Classical spins with pseudo-dipolar terms on the trillium lattice, with J₁, P₁ and J₂

The infinite trillium lattice has sites (2,1,−1), (0,0,0), (−1,2,1), (1,−1,2), repeated with periods (4,0,0), (0,4,0) and (0,0,4), with metric R² = x² + y² + z². Each site has a classical unit vector S in three dimensions, and each pair of class 1 has the energy J₁ S·S′ + P₁(n·S)(n·S′) and each pair of class 2 has the energy J₂ S·S′. For the separation (x, y, z) from S to S′, n is the shortest integer vector along it.

class | R² | example | pairs per site
1 | 6 | (2,1,−1) to (0,0,0) | 3
2 | 14 | (0,0,0) to (3,2,1) | 6

Bound the ground-state energy per site, E₀, for (J₁, P₁, J₂) = (−4, −1, 3), (6, 1, −1), (6, 1, −3) and (−6, 1, −2).

Decimal bounds are rounded outwards (lower ones down, upper ones up). Gaps come from the printed bounds.

The Luttinger–Tisza method relaxes |S| = 1 on every site to ⟨|S|²⟩ = 1 on average. The energy is then a quadratic form in Fourier modes, so E₀ ≥ min λ(k), where λ is the lowest eigenvalue of Λ = ½ Σ M e^(ik·r), summed over the separations r from one sublattice to another, with M the matrix of a bond S·MS′. Here k·r = ux + vy + wz, and the sublattices are those of (0,0,0), (1,−1,2), (2,1,−1) and (−1,2,1). The entries of Λ are too long to list.

Symmetric points of the zone, with some exact eigenvalues, are:
k₁ = (0°, 0°, 0°): −J₁ − 5P₁ − 2J₂ (×3), P₁ − J₁ − 2J₂ (×2), 4P₁ − J₁ − 2J₂, and six more
k₂ = (45°, 0°, 0°)
k₃ = (45°, 45°, 0°): 2J₂ − J₁ − 2P₁ (×2), and ten more
k₄ = (45°, 45°, 45°): 4P₁ (×4), and eight more

For (−4, −1, 3), the largest singular value of M is 10 in class 1 and 3 in class 2, so term by term E₀ ≥ −3·10 − 6·3 = −48.
In floating point, λ = −6, −9.7020, −15.2949, −4 at the symmetric points. The least found is −15.2949, at k₃. A grid of N steps along each reciprocal period misses at most B(2π/N)²/8, where B sums bounds on Λ's second derivatives in those phases. With B = 111/4, the grids N = 8, 64, 8192 (refined only where needed, in interval arithmetic) each have the least λ = −15.29488, and so prove E₀ ≥ −17.5, −15.329, −15.2949, in 9 s.
Noncoplanar spins, optimized in the 8-site cell with periods (4,0,0), (0,4,4), (0,4,−4) (directions not listed), have energies per site, coupling by coupling, of (−3.95257, −5.41346, −5.92885) and E ≤ −15.2948. So −15.2949 ≤ E₀ ≤ −15.2948. Relative to the size of the upper bound, the gaps were 214% (terms) and 0.00065% (Luttinger–Tisza, all from the grid and rounding).

For (6, 1, −1), the largest singular value of M is 12 in class 1 and 1 in class 2, so term by term E₀ ≥ −3·12 − 6·1 = −42.
Here λ = −9, −14.8473, −12.3706, −5.4641 at the symmetric points. The least found is −15.1831, at k = (17°, 17°, 17°). With B = 39/2, the grids N = 8, 64, 8192 have the least λ = −15.0558, −15.1829, −15.1831, and so prove E₀ ≥ −16.6, −15.207, −15.1832, in 40 s. The eigenvector there would need |S|² = (0.2665, 1.2445, 1.2445, 1.2445) on the sublattices.
Noncoplanar spins, optimized in the 8-site cell with periods (4,0,0), (0,4,0), (0,0,8) (directions not listed), have energies (−8.259984, −6.560715, 0) and E ≤ −14.8206. So −15.1832 ≤ E₀ ≤ −14.8206. The gaps were 183% (terms) and 2.4% (Luttinger–Tisza).

For (6, 1, −3), the largest singular value of M is 12 in class 1 and 3 in class 2, so term by term E₀ ≥ −3·12 − 6·3 = −54.
Here λ = −5, −14.8473, −16.2693, −5.4641 at the symmetric points. The least found is −16.2846, at k = (39.6°, 39.6°, 0°). With B = 30, the grids N = 8, 64, 8192 have the least λ = −16.2693, −16.2845, −16.2846, and so prove E₀ ≥ −18.6, −16.321, −16.2847, in 30 s.
Noncoplanar spins, optimized in the 8-site cell with periods (4,0,0), (0,4,4), (0,4,−4) (directions not listed), have energies (−5.8901, −4.4891, −5.8901) and E ≤ −16.2693. So −16.2847 ≤ E₀ ≤ −16.2693. The gaps were 232% (terms) and 0.095% (Luttinger–Tisza).

For (−6, 1, −2), the largest singular value of M is 6 in class 1 and 2 in class 2, so term by term E₀ ≥ −3·6 − 6·2 = −30.
Here λ = −24.064382, −7.422345, −6, −5.464102 at the symmetric points. The least found is −24.064383, at k = (0°, 0°, 0°). With B = 153/8, the grids N = 8, 64, 8192 have the least λ = −24.064382, −24.064382, −24.064383, and so prove E₀ ≥ −25.6, −24.088, −24.0644, in 1 s.
Noncoplanar spins with periods (4,0,0), (0,4,0), (0,0,4), pointing along [32,32,999] at (0,0,0); [32,−32,999] at (3,2,1); [−32,−32,999] at (1,3,2); [−32,32,999] at (2,1,3), have energies (−17.95085, 5.85370, −11.96723) and E ≤ −24.0643. So −24.0644 ≤ E₀ ≤ −24.0643. The gaps were 25% (terms) and 0.00042% (Luttinger–Tisza, all from the grid and rounding).